Proving the ground-state spin of an eight-site piece of the square lattice as a site energy varies

The sites, with one orbital each, lie on a square grid:

 1   2   3   4
         5   6   7
             8

The eight nearest-neighbour bonds are 1–2–3–4, 5–6–7, 3–5, 4–6 and 6–8. The Hamiltonian is H = −t Σ hᵢⱼ + U Σ nᵢ↑nᵢ↓, where hᵢⱼ = Σσ (c†ᵢσ cⱼσ + h.c.) hops along a bond. Here t = 1 and U = 6, so energies are in units of t.

Let H(λ) be this Hamiltonian with the energy of sites 7 and 8 raised by λ. E(S) is the finite model's lowest energy with seven electrons and total spin S. Which spin is lowest at each point of 0 ≤ λ ≤ 1?

Lower bounds are rounded down, intervals where the spin is proved are rounded inwards, and those that contain a crossing outwards. Percentages come from the printed intervals.

Values on a grid prove nothing in between, but each E is a minimum of functions linear in λ, and so is concave. It therefore lies above the chord through any two lower bounds, between their points, and below the straight line ⟨H(λ)⟩ of any one trial state, whose slope is that state's occupation of the shifted sites. The lower bounds below come from verified Cholesky factorizations (the numbers of multiplets are 2352 for S = 1/2 and 1344 for S = 3/2; 9.2 s in all), and the lines from the lowest state at each point, rounded upwards.

λ | E(1/2) ≥ | line above E(1/2) | E(3/2) ≥ | line above E(3/2) | other spins ≥
0 | −4.2926 | −4.2925 + 1.6335λ | −4.3425 | −4.3424 + 1.8786λ | −3.6470
0.189 | −3.9901 | −4.2861 + 1.5668λ | −3.9901 | −4.3397 + 1.8502λ | −3.2971
0.2 | −3.9729 | −4.2853 + 1.5628λ | −3.9698 | −4.3393 + 1.8484λ | −3.2769
1 | −2.8353 | −4.1271 + 1.2919λ | −2.5577 | −4.2215 + 1.664λ | −1.8738

The lines above E(1/2) from λ = 0.2 and 1 meet at λ ≈ 0.58398, at a height of −3.3727. The nearest rival chord, under E(3/2), is at −3.2920 there and clears both ends too, so S = 1/2 on that whole interval. Between λ = 0 and 0.189, the chord under E(1/2) minus the line −4.3424 + 1.8786λ above E(3/2) goes from 0.0498 to −0.0027554, which gives S = 3/2 from 0 up to 0.179. The points were chosen one at a time, each near the middle of a long stretch that was still open. Using every interval's chords and the lines from its two ends, they decide this much:

point added | proved | share of the range left open
0 and 1 | S = 3/2 on (0, 0.11); S = 1/2 on (0.34, 1) | 23%
0.2 | S = 3/2 on (0, 0.1868); S = 1/2 on (0.1903, 1) | 0.35%
0.189 | S = 3/2 on (0, 0.1886); S = 1/2 on (0.1895, 1) | 0.090%

The quartet and the doublet cross somewhere in 0.1886 ≤ λ ≤ 0.1895. At λ = 0.189 their lines' slopes are 1.8502 and 1.5668, so raising λ favours the doublet.